Relaxation rate of a kinetically constrained spin chain

In equilibrium the sites of an infinite chain independently hold 0 or 1, with probabilities 2/5 and 3/5. Site i is redrawn at rate 1 in the surroundings 0·01, 0·11, 1·00, 1·01, 1·11 (the dot is site i), and is frozen otherwise. Bound the generator's gap Δ.

All bounds are rounded outwards (lower ones down, upper ones up). The percentage width comes from the printed bounds.

Minus the generator is H = Σhᵢ, where hᵢ = g(1 − average over site i), and the rate g depends on the context, which is written with a dot for that site. A site with 11 on its right is always mobile, so that string can spread to free any site, and only constants are invariant.

On 2 free sites (in parentheses) between fixed ones, the nonzero blocks of H are
0(00,01)01 (and 6 more with this spectrum): [[3,−3], [−2,2]]/5, eigenvalues 0, 1
0(00,01,10,11)11 (and 1 more with this spectrum): [[6,−3,−3,0], [−2,5,0,−3], [−2,0,5,−3], [0,−2,−2,4]]/5, eigenvalues 0, 1 (×2), 2
1(00,10,11)00: [[3,−3,0], [−2,5,−3], [0,−2,2]]/5, characteristic polynomial x(25x² − 50x + 19), eigenvalues 0, (5 − √6)/5, (5 + √6)/5
1(00,01,10,11)01: [[6,−3,−3,0], [−2,2,0,0], [−2,0,5,−3], [0,0,−2,2]]/5, characteristic polynomial x(x − 1)(5x² − 10x + 2), eigenvalues 0, (5 − √15)/5, 1, (5 + √15)/5

On 3 free sites, the slowest blocks of H are
0(000,001,010,011,100,101,110,111)01: [[3,−3,0,0,0,0,0,0], [−2,5,0,0,0,−3,0,0], [0,0,3,−3,0,0,0,0], [0,0,−2,5,0,0,0,−3], [0,0,0,0,6,−3,−3,0], [0,−2,0,0,−2,4,0,0], [0,0,0,0,−2,0,5,−3], [0,0,0,−2,0,0,−2,4]]/5, characteristic polynomial x(x − 1)(5x² − 10x + 3)(125x⁴ − 500x³ + 625x² − 250x + 18), eigenvalues 0, 0.0914, (5 − √10)/5, 0.582, 1, …
1(000,001,010,011,100,101,110,111)01: [[6,−3,0,0,−3,0,0,0], [−2,5,0,0,0,−3,0,0], [0,0,3,−3,0,0,0,0], [0,0,−2,5,0,0,0,−3], [−2,0,0,0,8,−3,−3,0], [0,−2,0,0,−2,4,0,0], [0,0,0,0,−2,0,5,−3], [0,0,0,−2,0,0,−2,4]]/5, characteristic polynomial x(x − 1)²(625x⁵ − 3750x⁴ + 7975x³ − 7080x² + 2296x − 180), eigenvalues 0, 0.113, 0.458, 1 (×2), 1.42, …

Upper bounds. A test function Σₓe^(ikx)uₓ gives Δ ≤ f/S, its Dirichlet form over its variance, per site. Below, [w] is 1 where the string w occurs and 0 elsewhere. For u = [010] at k = π, f sums probability × rate × |change|² over one direction of each move that contributes: 0(1→0)01 36/625 × 2/5 × 1; 01(1→0)0 36/625 × 2/5 × 1; 01(1→0)11 162/3125 × 2/5 × 1. S is the Fourier sum of the covariances at all distances, and both come from unrounded values. The best few distinct bounds from each length of string, with k the best multiple of π/2 or π/3 for each u:
u | mean | covariance at distance 0, 1, … | k | S | f | Δ ≤
[0] | 2/5 | 6/25 | 0 | 6/25 | 522/3125 | 87/125
[01] | 6/25 | 114/625, −36/625 | π | 186/625 | 666/3125 | 111/155
[11] | 9/25 | 144/625, 54/625 | 0 | 252/625 | 936/3125 | 26/35
[010] | 12/125 | 0.0868, −144/15625, 216/15625 | π | 2076/15625 | 1044/15625 | 87/173
[110] | 18/125 | 0.123, −324/15625, −324/15625 | π/3 | 1926/15625 | 1386/15625 | 77/107
[0000] | 16/625 | 0.0249, 0.00958, 0.00344, 0.000983 | 0 | 20688/390625 | 2736/78125 | 285/431
[00000] | 32/3125 | 0.0101, 0.00399, 0.00153, 0.000551, … | 0 | 220704/9765625 | 5472/390625 | 75/121
[000000] | 64/15625 | 0.00408, 0.00162, 0.000639, 0.000245, … | 0 | 0.009317 | 0.005603 | 0.602
Optimizing u on 2, 3, 7, 9 sites (2, 4, 64, 256 parameters, 0.4 s) gives Δ ≤ 0.656, 0.388, 0.315, 0.304 at k = π, π, π, 0.

Lower bounds. Let εₘ be the least nonzero level of m consecutive terms with the worst fixed boundary. Terms more than 2 apart commute, so their products are ≥ 0, and ‖h‖ ≤ 1. Squaring the block and adding its translates, as Knabe did, then gives Δ ≥ (mεₘ − 2²)/(m − 2), which no length below makes positive. More flexibly, a semidefinite program makes Σᵢⱼhᵢhⱼ/(m − |i − j|) − γΣhᵢ/m + Y⊗1 − 1⊗Y ≥ 0 on the block, where Y acts on the excited states of m − 1 terms, within each class of strings that they connect. Over all translates Y cancels and only distant products are missing, so H² ≥ γH and Δ ≥ γ.
m | largest matrix | εₘ ≥ | that boundary | unknowns in Y | γ | seconds
3 | 8 | 0.0913 | 0…01 | 28 | fails (≈ −0.47) | 0.05
4 | 16 | 0.0700 | 0…01 | 159 | fails (≈ −0.15) | 0.07
5 | 32 | 0.0700 | 0…10 | 721 | 0.0579 | 0.2
6 | 64 | 0.0700 | 0…00 | 3049 | 0.0583 | 5
7 | 128 | 0.0935 | 1…00 | – | not run | 0.07
8 | 256 | 0.0863 | 1…00 | – | not run | 0.3

What mattered at m = 5. Each version of that inequality is limited by a worst block state (uncertified), whose products at distance 0, 1, … add up to about the best γ, in units of its energy. With Y = 0 it has 6, 23, 29, 42, ≈0% of its energy on successive terms, whereas Y forces equal shares.
version | % of its energy in the leading contexts | products by distance | γ
Y = 0 | 0·01: 56, 1·00: 29, 0·11: 7, 1·01: 7, the rest: 1 | 1.000, −0.551, −0.804, 0.046, ≈0 | none
no products beyond distance 2 | 0·01: 54, 1·00: 17, 1·11: 14, 0·11: 10, the rest: 5 | 1.000, −0.180, −1.011 | none
full | 1·00: 95, 1·11: 4, 0·11: 1, the rest: <1 | 1.0000, −0.8427, −0.1388, 0.0374, 0.0022 | 0.0579

So 0.0583 ≤ Δ ≤ 0.304, a width of 81% of the upper bound.